Width of the third band of the optical superlattice 2 cos 2x − 2 cos 6x + 1.5 cos 8x

An atom on the infinite line has H = −d²/dx² + V with V = 2 cos 2x − 2 cos 6x + 1.5 cos 8x, of period π, in recoil units. Bound the width of band 3, counting the lowest as 1.

Bounds are rounded outwards (lower ones down, upper ones up). Percentages, and bounds on the width for this V, come from the printed numbers.

V is even, so by Floquet theory gap n lies between the levels aₙ and bₙ that grow out of cos nx and sin nx. Band 3 runs from max(a₂, b₂) to min(a₃, b₃), and bounding all four as below shows that these are a₂ and a₃. Subdividing the period proves V ≥ v = −4.44, against −5.5 from the amplitudes alone.

a₂ is the second level among 1, cos 2x, cos 4x, …, where
V × 1 = 2 cos 2x − 2 cos 6x + 1.5 cos 8x
V cos 2x = 1 + 0.75 cos 6x − cos 8x + 0.75 cos 10x
V cos 4x = 0.75 cos 4x + cos 6x − cos 10x + 0.75 cos 12x
Twice the mean of f(H − E)g, for f and g up to cos 4x, is the matrix

  [−2E, 2, 0]
  [2, 4 − E, 0]
  [0, 0, 16.75 − E]

At E = 4.45 its pivots in Gaussian elimination (exact in sign) are −8.90, −0.000562 and 12.3. As two are negative, min–max gives a₂ < 4.45. On the omitted waves H − E ≥ q² + v − E, where q ≥ 6 is the wave number. So the Schur complement is at least the matrix minus Σ uuᵀ/(q² + v − E), with u each wave's column of couplings. For the lower bound take E = 4.433:

omitted | u | denominator
cos 6x | (−2, 0.75, 1) | 36 − 4.44 − 4.433 = 27.127
cos 8x | (1.5, −1, 0) | 64 − 4.44 − 4.433 = 55.127
cos 10x | (0, 0.75, −1) | 100 − 4.44 − 4.433 = 91.127
cos 12x | (0, 0, 0.75) | 144 − 4.44 − 4.433 = 135.127

The entries that change are
(1, 1): −8.866 − 4/27.127 − 2.25/55.127 ≈ −9.054269
(1, 2): 2 + 1.5/27.127 + 1.5/55.127 ≈ 2.082505
(1, 3): 0 + 2/27.127 ≈ 0.073727
(2, 2): −0.433 − 0.5625/27.127 − 1/55.127 − 0.5625/91.127 ≈ −0.478048
(2, 3): 0 − 0.75/27.127 + 0.75/91.127 ≈ −0.019417
(3, 3): 12.317 − 1/27.127 − 1/91.127 − 0.5625/135.127 ≈ 12.265000

The pivots become −9.05, 0.000933 and 12.3. As only one is negative, a₂ ≥ 4.433.

a₃ is the second level among cos x, cos 3x, cos 5x, …, where
V cos x = cos x + cos 3x − cos 5x − 0.25 cos 7x + 0.75 cos 9x
V cos 3x = cos x − cos 3x + 1.75 cos 5x − cos 9x + 0.75 cos 11x
V cos 5x = −cos x + 1.75 cos 3x + cos 7x − cos 11x + 0.75 cos 13x
Up to cos 5x the matrix is

  [2 − E, 1, −1]
  [1, 8 − E, 1.75]
  [−1, 1.75, 25 − E]

At E = 8.02 its pivots are −6.02, 0.146 and −0.0235. As two are negative, a₃ < 8.02. For the lower bound take E = 8.002:

omitted | u | denominator
cos 7x | (−0.25, 0, 1) | 49 − 4.44 − 8.002 = 36.558
cos 9x | (0.75, −1, 0) | 81 − 4.44 − 8.002 = 68.558
cos 11x | (0, 0.75, −1) | 121 − 4.44 − 8.002 = 108.558
cos 13x | (0, 0, 0.75) | 169 − 4.44 − 8.002 = 156.558

The entries that change are
(1, 1): −6.002 − 0.0625/36.558 − 0.5625/68.558 ≈ −6.011914
(1, 2): 1 + 0.75/68.558 ≈ 1.010940
(1, 3): −1 + 0.25/36.558 ≈ −0.993162
(2, 2): −0.002 − 1/68.558 − 0.5625/108.558 ≈ −0.021768
(2, 3): 1.75 + 0.75/108.558 ≈ 1.756909
(3, 3): 16.998 − 1/36.558 − 1/108.558 − 0.5625/156.558 ≈ 16.957842

The pivots become −6.01, 0.148 and 0.0685. As only one is negative, a₃ ≥ 8.002.

So 3.552 ≤ a₃ − a₂ ≤ 3.587. With other numbers of waves in each sector:

waves | a₂ | a₃ | uncertainty/width | time
2 | [4.433, 4.450] | [7.95, 8.17] | 6.6% | 3 ms
3 | [4.433, 4.450] | [8.002, 8.020] | 0.98% | 2 ms
4 | [4.434, 4.447] | [8.002, 8.020] | 0.87% | 3 ms
5 | [4.4344, 4.4402] | [8.0031, 8.0097] | 0.35% | 3 ms
6 | [4.4346722, 4.4346751] | [8.003394, 8.003436] | 0.0013% | 2 ms
7 | [4.4346722, 4.4346751] | [8.0033959, 8.0033974] | 0.00012% | 3 ms

The width therefore lies in [3.5687208, 3.5687252], about 71% of the free value 9 − 4. Against a₃ ≈ 8.003396 (from a more precise calculation), the upper bound from three waves, 8.019808, is 0.016412 too high and the lower one, 8.002568, is 0.000828 too low. Using the smallest denominator throughout would leave it 0.022363 too low. Aronszajn's projection of V − v on the same waves leaves it 0.000507 too low.

A band's Wannier function is centred on x = 0 if its two edges have the same parity, and on π/2 otherwise (Kohn, Zak). Certified with up to 24 waves, and rounded outwards:

band | bottom | top | centre
1 | a₀ ≥ −0.55 | b₁ ≤ −0.21 | π/2
2 | a₁ ≥ 1.75 | b₂ ≤ 3.61 | π/2
3 | a₂ ≥ 4.43 | a₃ ≤ 8.01 | 0
4 | b₃ ≥ 10.07 | b₄ ≤ 15.55 | 0
5 | a₄ ≥ 16.68 | b₅ ≤ 25.00 | π/2

Changing one amplitude:

amplitude of cos 8x | width of band 3
−1.5 | [3.76, 3.77]
0 | [3.67, 3.68]
0.75 | [3.62, 3.63]
1.5 | [3.56, 3.57]
3 | [3.43, 3.44]
4.5 | [3.27, 3.28]